Sturmian bounds for H₅⁴⁺ as an uneven chain

Nuclei 1–5, each of charge 1, are fixed on the z axis at 0, 2.25, 4.5, 6 and 9. An electron in ℝ³, at distances r₁, …, r₅ from them, has H = −½Δ − 1/r₁ − … − 1/r₅ in atomic units. We enclose its ground energy E.

Bounds are rounded outwards (lower ones down, upper ones up), and the ratios Mv/v up for E's lower bound and down for its upper one. Gaps and percentages of −E come from the printed bounds.

The point group is C∞v, and no two sites are equivalent. The table gives the distances Rᵢⱼ, the potential of the other charges Zⱼ, and ⟨H⟩ (rounded up) in each nucleus's own 1s orbital. Distances, overlaps and matrices are shown rounded, but used unrounded.
site | to 1 | to 2 | to 3 | to 4 | to 5 | Σ Zⱼ/Rᵢⱼ | 1s energy
1 | 0 | 2.25 | 4.5 | 6 | 9 | 0.944 | −1.42
2 | 2.25 | 0 | 2.25 | 3.75 | 6.75 | 1.30 | −1.77
3 | 4.5 | 2.25 | 0 | 1.5 | 4.5 | 1.56 | −1.95
4 | 6 | 3.75 | 1.5 | 0 | 3 | 1.43 | −1.84
5 | 9 | 6.75 | 4.5 | 3 | 0 | 0.815 | −1.31
Site 3 gives E ≤ −1.95, and merging all 5 units of charge gives E ≥ −12.5.

In the inner product of −½Δ + k²/2, k/rᵢ = Σₙ Pᵢₙ/n, where Pᵢₙ projects on the n² Sturmians of shell n about site i (hydrogen orbitals, all with exponent k). So H ≥ −k²/2 exactly when K = Σ ZᵢPᵢₙ/n is at most k (Birman–Schwinger). Past shell N, replacing 1/n by 1/(N+1) raises K and gives a lower bound on E, while replacing it by 0 gives an upper bound. As Σₙ Pᵢₙ = 1, either leaves a finite matrix.

For N = 1, K ≤ 2.5 + ½Σ ZᵢPᵢ₁, and that sum's nonzero eigenvalues are those of Mᵢⱼ = S(Rᵢⱼ)Zⱼ, with the overlap S(R) = (1+kR)e^(−kR). For a positive v, the top one lies between the least and greatest (Mv)ᵢ/vᵢ (Collatz–Wielandt). At k = 3.1, S(1.5) = 0.054, S(2.25) = 0.0075, S(3) = 0.00094 and the rest are under 0.0005. Here are M and a v:
M | 1 | 2 | 3 | 4 | 5 | v | Mv/v
1 | 1 | 0.007 | <0.001 | <0.001 | <0.001 | 1 | 1.008
2 | 0.007 | 1 | 0.007 | <0.001 | <0.001 | 1 | 1.016
3 | <0.001 | 0.007 | 1 | 0.054 | <0.001 | 1 | 1.062
4 | <0.001 | <0.001 | 0.054 | 1 | 0.001 | 1 | 1.056
5 | <0.001 | <0.001 | <0.001 | 0.001 | 1 | 1 | 1.001
So K ≤ 2.5 + 1.062/2 ≤ 3.1, and E ≥ −4.805.
For the upper bound, K ≥ Σ ZᵢPᵢ₁. At k = 1.4, S(1.5) = 0.380, S(2.25) = 0.178, S(3) = 0.078, S(3.75) = 0.033, S(4.5) = 0.013, S(6) = 0.0021, S(6.75) = 0.00082 and the rest are under 0.0005. Here are M and a v:
M | 1 | 2 | 3 | 4 | 5 | v | Mv/v
1 | 1 | 0.178 | 0.013 | 0.002 | <0.001 | 1 | 1.611
2 | 0.178 | 1 | 0.178 | 0.033 | 0.001 | 3 | 1.410
3 | 0.013 | 0.178 | 1 | 0.380 | 0.013 | 5 | 1.491
4 | 0.002 | 0.033 | 0.380 | 1 | 0.078 | 5 | 1.415
5 | <0.001 | 0.001 | 0.013 | 0.078 | 1 | 1 | 1.459
So K reaches 1.410 ≥ 1.4, and E ≤ −0.98.

More shells, with k tuned, give these bounds in interval arithmetic. Only functions invariant under C∞v are needed, as the ground state is positive.
N | functions | tail 5/(N+1) | lower | upper | gap/(−E) | time
1 | 5 | 5/2 | −4.59 | −1.02 | 172% | 40 ms
2 | 15 | 5/3 | −3.00 | −1.31 | 81% | 40 ms
3 | 30 | 5/4 | −2.48 | −1.56 | 44% | 40 ms
4 | 50 | 1 | −2.27 | −1.72 | 26% | 40 ms
6 | 105 | 5/7 | −2.13 | −1.95 | 8.7% | 50 ms
8 | 180 | 5/9 | −2.100 | −2.042 | 2.8% | 90 ms
12 | 390 | 5/13 | −2.088 | −2.073 | 0.72% | 0.3 s
16 | 680 | 5/17 | −2.0847 | −2.0784 | 0.30% | 0.9 s
20 | 1050 | 5/21 | −2.0836 | −2.0802 | 0.16% | 2.2 s
From N = 12 to 20 the gap falls like N^−2.9. The upper bound passes site 3's −1.95 by N = 8. An uncertified Ritz calculation in 251 Gaussians gives −2.0823.

A cut only misprices the weight beyond it. Here, uncertified, are the N = 20 trial state's weights ⟨Pᵢₙ⟩ in percent, the Gaussians' ⟨1/rᵢ⟩ = −∂E/∂Zᵢ, and the same derivative of the N = 2 lower bound.
site | n=1 | 2 | 3 | 4 | 5 | 6 | 7 | 8 | n>8 | ⟨1/rᵢ⟩ | at N=2
1 | 0.2 | 0.8 | 3.2 | 8.1 | 14.5 | 20.1 | 19.7 | 12.1 | 21.3 | 0.220 | 0.716
2 | 7.3 | 11.3 | 22.8 | 27.3 | 16.5 | 6.3 | 3.0 | 1.5 | 4.0 | 0.445 | 0.743
3 | 57.5 | 27.9 | 10.5 | 1.5 | 1.5 | 0.1 | 0.2 | 0.2 | 0.6 | 1.04 | 1.56
4 | 36.5 | 31.6 | 20.0 | 6.5 | 2.1 | 1.1 | 0.6 | 0.4 | 1.2 | 0.841 | 1.51
5 | 0.1 | 0.7 | 4.3 | 14.5 | 25.0 | 23.0 | 13.4 | 6.7 | 12.3 | 0.248 | 0.716
So ⟨−½Δ⟩ ≈ −2.082 + 0.220 + 0.445 + 1.04 + 0.841 + 0.248 ≈ 0.71. Cutting only some sites from 16 shells to 2 drops the lower bound from −2.085 to −2.363 for {1} (13% of −E), −2.326 for {5} (12%), −2.218 for {2} (6.4%), −2.119 for {4} (1.6%) and −2.096 for {3} (0.53%).

Taking one nucleus away, with the others fixed, releases its repulsion less the rise in E:
removed | N | new E | repulsion lost | net energy released
1 | 16 | [−1.8749, −1.8711] | [0.9444, 0.9445] | [0.7319, 0.7392]
2 | 16 | [−1.7186, −1.7125] | [1.3037, 1.3038] | [0.9326, 0.9422]
3 | 16 | [−1.4063, −1.3981] | [1.5555, 1.5556] | [0.870, 0.882]
4 | 16 | [−1.5784, −1.5722] | [1.4333, 1.4334] | [0.9219, 0.9316]
5 | 16 | [−1.8476, −1.8436] | [0.8148, 0.8149] | [0.5748, 0.5823]
Losing nucleus 2 provably releases most among these.